Glauber dynamics of a lattice gas on the rectangular lattice

Every site of the rectangular lattice (each site has 2 horizontal bonds and 2 vertical bonds) has a particle (●) or none (○). A configuration's weight has a factor 1/2 per horizontal bond with both ends occupied, 1/3 per vertical bond with both ends occupied and 1/2 per particle. At rate 1 each site is redrawn given the rest. Bound the generator's least nonzero decay rate Δ, for all large periodic systems whose sides are multiples of 6 cells.

All bounds and ranges are rounded outwards (lower limits down, upper ones up). The percentage width comes from the printed bounds.

Dobrushin's bound. A one-site difference between two coupled copies heals at rate 1. It spreads to a neighbour no faster than its influence, the total variation by which it changes that neighbour's law. So Δ ≥ 1 − Σ influence. Throughout, outside neighbours are treated as independent, even if shared or adjacent, which only adds cases. A site's law, as one neighbour (the partner) changes, with one row for each value of its odds:
other neighbours | odds ●:○ without the partner | P(●) if the partner is ●, ○ | influence
horizontal bond:
horizontal ●, vertical ●● | 1:36 | 1/73, 1/37 | 36/2701
horizontal ●, vertical ●○ | 1:12 | 1/25, 1/13 | 12/325
horizontal ●, vertical ○○ | 1:4 | 1/9, 1/5 | 4/45
horizontal ○, vertical ●● | 1:18 | 1/37, 1/19 | 18/703
horizontal ○, vertical ●○ | 1:6 | 1/13, 1/7 | 6/91
horizontal ○, vertical ○○ | 1:2 | 1/5, 1/3 | 2/15
vertical bond:
horizontal ●●, vertical ● | 1:24 | 1/73, 1/25 | 48/1825
horizontal ●●, vertical ○ | 1:8 | 1/25, 1/9 | 16/225
horizontal ●○, vertical ● | 1:12 | 1/37, 1/13 | 24/481
horizontal ●○, vertical ○ | 1:4 | 1/13, 1/5 | 8/65
horizontal ○○, vertical ● | 1:6 | 1/19, 1/7 | 12/133
horizontal ○○, vertical ○ | 1:2 | 1/7, 1/3 | 4/21
Here 1 − (2·2/15 + 2·4/21) gives Δ ≥ 37/105.

Pairs. Minus the generator is a sum H of projectors hₓ = 1 − (conditional average over site x), which commute unless adjacent, so H² ≥ H + Σ{h,h′} over bonds. Also {h,h′} ≥ −c(h + h′), with c the two sites' maximal correlation given the rest. The largest distinct values:
bond | their odds without each other | joint weights | c²
horizontal | 1:2, 1:2 | [[1,4], [4,8]] | 8²/(5·12·5·12) = 4/225
vertical | 1:2, 1:2 | [[1,6], [6,12]] | 24²/(7·18·7·18) = 16/441
So the largest c on each bond equals the largest influence, and this gains nothing on Dobrushin.

The coefficient of h may depend on the other sites, which h leaves alone. An exact check shows {h,h′} + ah + a′h′ ≥ 0 with these a, listed by the site's odds without its partner, for partner ●, ○:
vertical bond: 1:24 → 0.23, 0.03; 1:8 → 0.3, 0.07; 1:12 → 0.23, 0.05; 1:4 → 0.31, 0.11; 1:6 → 0.24, 0.09; 1:2 → 0.33, 0.17
horizontal bond: 1:36 → 0.04, 0.02; 1:12 → 0.11, 0.04; 1:18 → 0.07, 0.03; 1:4 → 0.21, 0.08; 1:6 → 0.15, 0.06; 1:2 → 0.24, 0.11
Over its bonds, a site's a add up, for example, to 0.03 + 0.3 + 2·0.11 = 0.55 amid horizontal ●●, vertical ●○; 0.05 + 0.31 + 0.04 + 0.15 = 0.55 amid horizontal ●○, vertical ●○; 2·0.07 + 2·0.21 = 0.56 amid horizontal ●●, vertical ○○; 2·0.11 + 0.08 + 0.24 = 0.54 amid horizontal ●○, vertical ○○; 2·0.24 + 2·0.03 = 0.54 amid horizontal ○○, vertical ●●; 0.09 + 0.33 + 2·0.06 = 0.54 amid horizontal ○○, vertical ●○; 2·0.17 + 2·0.11 = 0.56 amid horizontal ○○, vertical ○○. The largest possible sum is 0.56, so Δ ≥ 0.44.

Clusters. A semidefinite program shares the products in H² among the bonds and the connected sets of k sites, so that each set's Σb{h,h′} + Σah is ≥ 0 for every boundary. Then Δ ≥ 1 − Σa, summed over the sets that contain a site.
k | shapes | boundary cases | Δ ≥ (each a constant) | Δ ≥ (each a depends on the neighbours) | unknowns in the latter | seconds
2 | 2 | 42 | 0.352 | 0.474 | 24 | 0.03
3 | 3 | 312 | 0.402 | 0.490 | 113 | 0.5
4 | 9 | 2428 | 0.443 | 0.500 | 359 | 25
Without the positive products of non-neighbours, k = 4 gives 0.483.

Upper bound. Δ ≤ ⟨H²⟩/⟨H⟩ for any test function. Take Σεₓuₓ, with u = 1, 0 on ●, ○ and ε alternating in sign. With dₓ = hₓuₓ, the ratio is 1 + 2Σ_bonds Re(ε*ε′)⟨dd′⟩/Σ_sites |ε|²⟨d²⟩. Each average lies between its extremes over all boundary conditions of a surrounding patch:
patch | ⟨d²⟩ | ⟨dd′⟩ horizontal | ⟨dd′⟩ vertical | Δ ≤
8 sites (0.01 s) | 0.135 to 0.199 | 0.0123 to 0.0238 | 0.0185 to 0.033 | 0.691
10 sites (0.01 s) | 0.137 to 0.188 | 0.0125 to 0.0222 | 0.0188 to 0.0305 | 0.668
14 sites (0.03 s) | 0.139 to 0.165 | 0.0128 to 0.0186 | 0.0191 to 0.027 | 0.614
20 sites (0.6 s) | 0.149 to 0.164 | 0.0133 to 0.0157 | 0.0198 to 0.023 | 0.597
Per cell, the last is 1 + (−2·0.0133 − 2·0.0198)/(0.164). So 0.500 ≤ Δ ≤ 0.597, a width of 16% of the upper bound.